Which solvable potential comes closest to the Hellmann pseudopotential?

In the continuum in three dimensions, H = −½∇² + V(r) in atomic units, with V(r) = −1/r + 20e^(−2r)/r. With n radial nodes, bound the levels (n = 0, ℓ = 3), (n = 2, ℓ = 1), (n = 0, ℓ = 4) and (n = 3, ℓ = 0) by pointwise comparison with solvable potentials. Errors, in brackets, are relative to the binding energy.

Bounds are rounded outwards (lower ones down, upper ones up). Errors and the gap come from the printed numbers.

Let U be V plus the centrifugal term. If U − W ≥ c everywhere, min–max puts each level above c plus W's level, and U − W ≤ c puts it below. Each c is proved in interval arithmetic, for rounded parameters. Only some of the forms tried are listed. On each side the last is the best, leaving aside any that barely improves on a simpler one. Errors are measured from the middle of the node count's interval.

For n = 0, ℓ = 3, U = −1/r + 20e^(−2r)/r + 6/r², and a validated node count gives −0.03124698 < E < −0.03124697.
- The Coulomb form, W = ½[s(s − 1)/r² − b/r], has the level ½[−b²/(2n + 2s)²]. With s = 4 and b = 2: W = 6/r² − 1/r and U − W ≥ 0, tightest at r = ∞. Adding ½[−(2/8)²] ≈ −0.03125000 gives E ≥ −0.0312500 (0.0097%).
- From below, the search found no gain from moving s away from 4 in the Coulomb form.
- Kratzer, with s = 4.98 and b = 2.91: W = 9.9102/r² − 1.455/r and U − W ≤ 0.01324, tightest at r ≈ 17. Adding ½[−(2.91/9.96)²] ≈ −0.04268 gives E ≤ −0.0294 (5.9%).
The gap is 5.9%. This is how far the two best curves lie from U:
r | 7.9 | 12 | 17 | 24 | 32
probability inside r | 2% | 15% | 48% | 85% | 98%
Coulomb, below | 3×10⁻⁷ | 6×10⁻¹¹ | under 10⁻¹² | under 10⁻¹² | under 10⁻¹²
Kratzer, above | 0.01830 | 0.00248 | 0.00001 | 0.00107 | 0.00284

For n = 2, ℓ = 1, U = −1/r + 20e^(−2r)/r + 1/r², and a validated node count gives −0.02844 < E < −0.02843.
- Coulomb, with s = 2 and b = 2: W = 1/r² − 1/r and U − W ≥ 0, tightest at r = ∞. Adding ½[−(2/8)²] ≈ −0.03125 gives E ≥ −0.0313 (10%).
- The pseudoharmonic form, W = ½[s(s − 1)/r² + b²r²], has the level ½[b(4n + 2s + 1)]. With s = 3.45 and b = 0.00241: W = 4.22625/r² + 0.00000290405r² and U − W ≤ −0.02796, tightest at r ≈ 58. Adding ½[0.00241·15.9] ≈ 0.01916 gives E ≤ −0.0088 (69%).
- Kratzer, with s = 3.65 and b = 2.62: W = 4.83625/r² − 1.31/r and U − W ≤ 0.00627, tightest at r ≈ 25. Adding ½[−(2.62/11.3)²] ≈ −0.02688 gives E ≤ −0.0206 (28%).

For n = 0, ℓ = 4, U = −1/r + 20e^(−2r)/r + 10/r², and a validated node count gives −0.0199999870 < E < −0.0199999869.
- Coulomb, with s = 5 and b = 2: W = 10/r² − 1/r and U − W ≥ 0, tightest at r = ∞. Adding ½[−(2/10)²] ≈ −0.0200000000 gives E ≥ −0.020000000 (0.000065%).
- Kratzer, with s = 5.79 and b = 2.6: W = 13.86705/r² − 1.3/r and U − W ≤ 0.005819, tightest at r ≈ 26. Adding ½[−(2.6/11.58)²] ≈ −0.025206 gives E ≤ −0.01938 (3.1%).

For n = 3, ℓ = 0, U = −1/r + 20e^(−2r)/r, and a validated node count gives −0.02209 < E < −0.02208.
- Coulomb, with s = 1 and b = 2: W = −1/r and U − W ≥ 0, tightest at r = ∞. Adding ½[−(2/8)²] ≈ −0.03125 gives E ≥ −0.0313 (42%).
- Kratzer, with s = 3.3 and b = 2.47: W = 3.795/r² − 1.235/r and U − W ≤ 0.01207, tightest at r ≈ 0.52. Adding ½[−(2.47/12.6)²] ≈ −0.01921 gives E ≤ −0.0071 (68%).

By these comparisons, the step from (n = 0, ℓ = 3) up to (n = 2, ℓ = 1) is between −0.002 and 0.011, which leaves their order open.